Certified bond orders and charges of a C₁₂H₁₂ dianion with one hexagon in the Pariser–Parr–Pople model

The neutral parent is C₁₂H₁₂, with the SMILES C=CC(C=C)=C1C=CC(=C)C=C1. Its 12 carbons, numbered in that order, have one π orbital each, and the 12 bonds are 1–2–3–4–5, 6–7–8–9–10, 11–12, 3–6, 6–12 and 9–11. The Hamiltonian is H = −t Σ hᵢⱼ + U Σ nᵢ↑nᵢ↓ + Σ Vᵢⱼ(nᵢ − 1)(nⱼ − 1), where hᵢⱼ = Σσ (c†ᵢσ cⱼσ + h.c.) hops along a bond. Here t = 2.4 eV and U = 11.26 eV. The geometry is idealized as flat, with bonds of 1.4 Å, regular rings, radial bonds from the rings and 120° angles in the chains; 1–2–3–6, 6–3–4–5 and 2–3–6–7 are trans. The last sum has each pair of atoms once. At r Å apart, Vᵢⱼ is Ohno's form U/√(1 + (Ur/14.4)²) rounded to 0.01 eV, which at the shortest distances gives 7.59 eV at 1.40 Å, 5.25 eV at 2.425 Å and 4.68 eV at 2.80 Å.

Consider the lowest state of this finite lattice model with 14 π electrons and total spin S = Sᶻ = 0, or the equal mixture if there are several. We bound its expectation values of 12 local operators X, such as h₁₂, n₁₀, n₉↑n₉↓ and S₁·S₂. A bond's order is ⟨hᵢⱼ⟩/2.

Bounds are rounded outwards (lower ones down, upper ones up, after a tiny safety margin that can shift even round values). Ratios and percentages come from the printed numbers.

The Hückel levels are ±5.442, ±4.425, ±2.859, ±2.400 (twice) and ±0.482 eV, so 14 free electrons close a shell below a gap of 1.918 eV. A Lanczos vector of spin 0 over 627,264 determinants shows that the lowest singlet has ⟨H⟩ ≤ −3.6122 eV, against −2.1776 eV for the best determinant found, a correlation energy of 1.4346 eV. So that singlet's ⟨X⟩ lies between the least and greatest values over all moments that obey its ceiling on ⟨H⟩, make ⟨A†B⟩ a positive semidefinite matrix, and have ⟨A†Z⟩ = 0 for Z = Σnᵢ − 14 and the total Sᶻ and S⁺. They are also invariant under spin rotations and the symmetry (1↔5, 2↔4, 7↔12, 8↔11). A and B run over 1, cᵢσ, nᵢ, nᵢ↑nᵢ↓, cᵢ↑cᵢ↓ and the spins Sᵢ and the families below, together with adjoints, spin-rotated images and i ↔ j.

level | added | moments | ⟨H⟩ ≥ | room under the ceiling | room/correlation energy | seconds for all X
1 | nᵢ↓cᵢ↑ on the 12 atoms | 388 | −8.3948 | 4.7826 | 333% | 2.6
2 | c†ᵢσ cⱼσ′ and cᵢσ cⱼσ′ on the 12 bonds | 825 | −5.2336 | 1.6214 | 113% | 13
3 | Sᶻᵢcⱼ↑ + S⁻ᵢcⱼ↓ on the 12 bonds; nᵢcⱼ↑ on the 12 bonds | 1753 | −4.3695 | 0.7573 | 53% | 77
4 | stationarity conditions, ⟨[H, A†B]⟩ = 0, true of any eigenstate, for A and B of the form cᵢ↑ or nᵢ↓cᵢ↑ | 1886 | −4.3686 | 0.7564 | 53% | 110

Each end of each interval on ⟨X⟩ has its own verified certificate.

X | free electrons | level 1 | level 2 | level 3 | level 4 | symmetry-averaged trial state
h₁₂ | 1.608 | [0.15, 2.00] | [0.82, 1.86] | [1.044, 1.773] | [1.046, 1.707] | 1.508
h₂₃ | 1.057 | [−0.26, 1.42] | [0.52, 1.39] | [0.715, 1.327] | [0.742, 1.318] | 1.077
h₃₆ | 0.808 | [−1.00, 1.97] | [−0.16, 1.61] | [0.091, 1.334] | [0.096, 1.325] | 0.681
h₆₇ | 1.164 | [−0.20, 1.42] | [0.53, 1.40] | [0.763, 1.355] | [0.767, 1.349] | 1.167
h₇₈ | 1.404 | [0.00, 1.96] | [0.72, 1.76] | [0.891, 1.632] | [0.892, 1.625] | 1.331
h₁₂ − h₃₆ | 0.800 | [−1.04, 2.61] | [−0.37, 1.70] | [0.024, 1.433] | [0.031, 1.407] | 0.827
n₉ | 1.024 | [0.10, 1.89] | [0.39, 1.57] | [0.559, 1.381] | [0.778, 1.208] | 0.938
n₁₀ | 1.596 | [0.49, 2.01] | [0.89, 1.99] | [1.109, 1.913] | [1.238, 1.755] | 1.586
n₉↑n₉↓ | 0.262 | [−0.01, 0.90] | [0.00, 0.63] | [0.034, 0.485] | [0.077, 0.401] | 0.199
n₁₀↑n₁₀↓ | 0.637 | [−0.01, 1.01] | [0.02, 0.99] | [0.168, 0.914] | [0.243, 0.789] | 0.603
S₁·S₂ | −0.242 | [−0.70, 0.70] | [−0.53, −0.01] | [−0.452, −0.098] | [−0.434, −0.102] | −0.288
S₃·S₆ | −0.061 | [−0.71, 0.71] | [−0.49, 0.25] | [−0.312, 0.092] | [−0.310, 0.092] | −0.055

Level 3 proves that bond 1–2 has a higher order than 3–6 and that atom 10 has a negative π charge. No level proves that the interaction lowers ⟨n₉↑n₉↓⟩, that the interaction lowers ⟨S₁·S₂⟩ or that atom 9 has a positive π charge, as in the trial state. Subtracting level 4's intervals of h₁₂ and h₃₆ would give [−0.279, 1.611], 1.37 times as wide as bounding the difference itself. Stationarity narrows the intervals by 0.5% for S₃·S₆ up to 48% for n₉.

A worse trial state raises the ceiling. At level 3 the interval for h₃₆ then grows like this:

ceiling raised by | room | interval | width/√room
0 | 0.7573 | [0.091, 1.334] | 1.4
0.8 | 1.5573 | [−0.220, 1.544] | 1.4
2 | 2.7573 | [−0.560, 1.740] | 1.4
10 | 10.7573 | [−1.711, 2.001] | 1.1

From the first row to the third, the width goes as the room to the power 0.48, near the ½ expected if the least energy at fixed ⟨X⟩ is quadratic in ⟨X⟩.